From density inequalities to an energy bound: Au⁵⁺

The gold ion Au⁵⁺ has 74 electrons and a fixed nucleus, with H = Σᵢ(−½∇ᵢ² − 79/rᵢ) + W (continuum, nonrelativistic, atomic units), where W sums 1/rᵢⱼ over 2701 pairs. A state with density ρ has kinetic energy T ≥ K∫ρ^(5/3) with K = 2.235 (Lieb–Thirring, with Frank, Hundertmark, Jex and Nam's constant), and ⟨W⟩ ≥ D(ρ) − C∫ρ^(4/3) with C = 1.68 (Lieb–Oxford), where D is the Hartree energy. Use them to bound Au⁵⁺'s lowest energy E.

Bounds are rounded outwards (lower ones down, upper ones up). Gaps and percentages come from the printed numbers.

The Hartree–Fock determinant [Xe] 4f¹⁴ 5d⁶ ⁵D gives E ≤ −17859. It has T = 17859 against K∫ρ^(5/3) = 13256, and a repulsion 336 below its Hartree energy against the allowance C∫ρ^(4/3) = 735 (ρ spherically averaged). So Lieb–Thirring gives away 4603, or 26% of T, and Lieb–Oxford 399.

Without W, Lieb–Thirring gives E ≥ −1.471 × 79² × 74^(1/3) ≥ −38543, where the exact shells give −79²(2/2 + 8/8 + 18/18 + 32/32 + 14/50) ≥ −26712. To keep W, use D(ρ) ≥ ∫Vρ − D(σ), which drops D(ρ − σ) ≥ 0. Here σ is a sum of Gaussians of charges q and radii a, with the potential V = Σq erf(r/a)/r. Then E ≥ 74μ − D(σ) + ∫min[Kρ^(5/3) − Cρ^(4/3) − (79/r − V + μ)ρ], minimized over ρ at each point. With (q, a) = (1.7, 0.01), (10.6, 0.05), (28.3, 0.17), (32.4, 0.51) and μ = −4.3, E ≥ −27407. That is still 695 below the bare shells.

Instead, apply Lieb–Thirring only to a share ε of T, just to tame the concave term, and keep the rest exact. As f(ρ) = εKρ^(5/3) − Cρ^(4/3) ≥ −C²ρ/(4εK), that costs about εT + 74C²/(4εK) = 17859ε + 23.4/ε, which suggests ε ≈ 0.036. The full bound is best at ε = 0.035, which leaves 74 electrons in h = −0.4825∇² − 79/r + V − C²/(0.14K), a shift of about 9.02. Then (q, a) = (1.3, 0.011), (5.2, 0.043), (15.7, 0.12), (33, 0.35), (18.7, 0.94) gives D(σ) ≤ 7063.93 (the unrounded sum of self-energies near 61.3, 251, 819, 1241, 148 and cross terms near 172, 191, 138, 29.2, 723, 549, 117, 1580, 350, 694) and, per electron, the lower bounds 1s² −2763.30, 2s² −466.13, 2p⁶ −447.46, 3s² −116.31, 3p⁶ −107.71, 3d¹⁰ −91.79, 4s² −32.60, 4p⁶ −28.98, 4d¹⁰ −22.40, 5s² −13.94, 4f¹⁴ −13.70, 5p⁶ −12.81, 5d⁶ −11.06, so E ≥ −11766.38 − 7063.93 ≥ −18831.

A better line under f is a tangent to its convex envelope g, taken at the local value of σ: f(ρ) ≥ g(σ) + g′(σ)(ρ − σ). For ε = 0.052, g = f above ρ = (C/(2εK))³ = 378, where the determinant has about 20 electrons. Now h = −0.474∇² − 79/r + V + g′(σ), with (q, a) = (0.16, 0.0056), (1.2, 0.013), (5.2, 0.045), (15.6, 0.12), (33.6, 0.35), (18, 0.94). The tables give its terms at a few radii (adding V's parts as rounded), and then its filled levels beside the unscreened ones.

r | σ | V | g′(σ)
0.01 | 72500 | 16 + 87 + 128 + 146 + 108 + 22 = 507 | 243
0.03 | 8710 | 5 + 40 + 113 + 144 + 108 + 22 = 432 | 35.9
0.1 | 1020 | 2 + 12 + 52 + 119 + 105 + 22 = 312 | −2.92
0.3 | 74.1 | 0.5 + 4.0 + 17.3 + 52.0 + 86.8 + 20.9 = 181.5 | −6.07
1 | 1.3 | 0.2 + 1.2 + 5.2 + 15.6 + 33.6 + 15.6 = 71.4 | −6.07
3 | under 0.001 | 0.05 + 0.40 + 1.73 + 5.20 + 11.20 + 6.00 = 24.58 | −6.07

subshell | electrons | −79²/(1.896n²) | determinant's orbital energy | level ≥
1s | 2 | −3292 | −2709 | −2653.21
2s | 2 | −823 | −460 | −452.98
2p | 6 | −823 | −442 | −437.03
3s | 2 | −366 | −112 | −112.53
3p | 6 | −366 | −103 | −104.86
3d | 10 | −366 | −87.3 | −90.34
4s | 2 | −206 | −27.0 | −29.58
4p | 6 | −206 | −23.2 | −26.19
4d | 10 | −206 | −16.3 | −19.86
4f | 14 | −206 | −6.94 | −11.27
5s | 2 | −132 | −6.31 | −11.10
5p | 6 | −132 | −4.98 | −10.01
5d | 6 | −132 | −2.97 | −8.28

With D(σ) ≤ 7078.90 (the unrounded sum of self-energies near 1.82, 44.2, 240, 809, 1287, 138 and cross terms near 15.3, 20.7, 23.4, 17.3, 3.46, 150, 175, 130, 25.9, 714, 559, 112, 1599, 334, 680) and ∫[σg′(σ) − g(σ)] ≤ 264.87, E ≥ −11296.80 − 7078.90 − 264.87 ≥ −18641. Other shares, with σ refitted, give:

ε | constant shift: E ≥ | tangent: E ≥ | gain
0.01 | −20041 | −20038 | 3
0.03 | −18848 | −18753 | 95
0.1 | −19708 | −18783 | 925
0.2 | −22026 | −19278 | 2748

Evaluating each step in the determinant splits the gap (uncertified):

step | constant, ε = 0.035 | tangent, ε = 0.052
Lieb–Oxford | 399 | 399
Lieb–Thirring on εT | 161 | 239
replacing f by a line | 396 | 133
D(ρ − σ) | 2 | 1
the rest (orbital relaxation, mesh and rounding) | 14 | 10

The pointwise, constant and tangent bounds miss the determinant by 53%, 5.4% and 4.4% of its energy. In the last, Lieb–Oxford causes 51% of the gap. The bound −18641 closes 91% of the bare shells' gap. Onsager's smearing, which needs no share of T, gives the best bound, E ≥ −18184. The pointwise, constant and tangent bounds took 0.6, 1 and 7 seconds, but the constant one started from the σ of Onsager's bound, which took 6.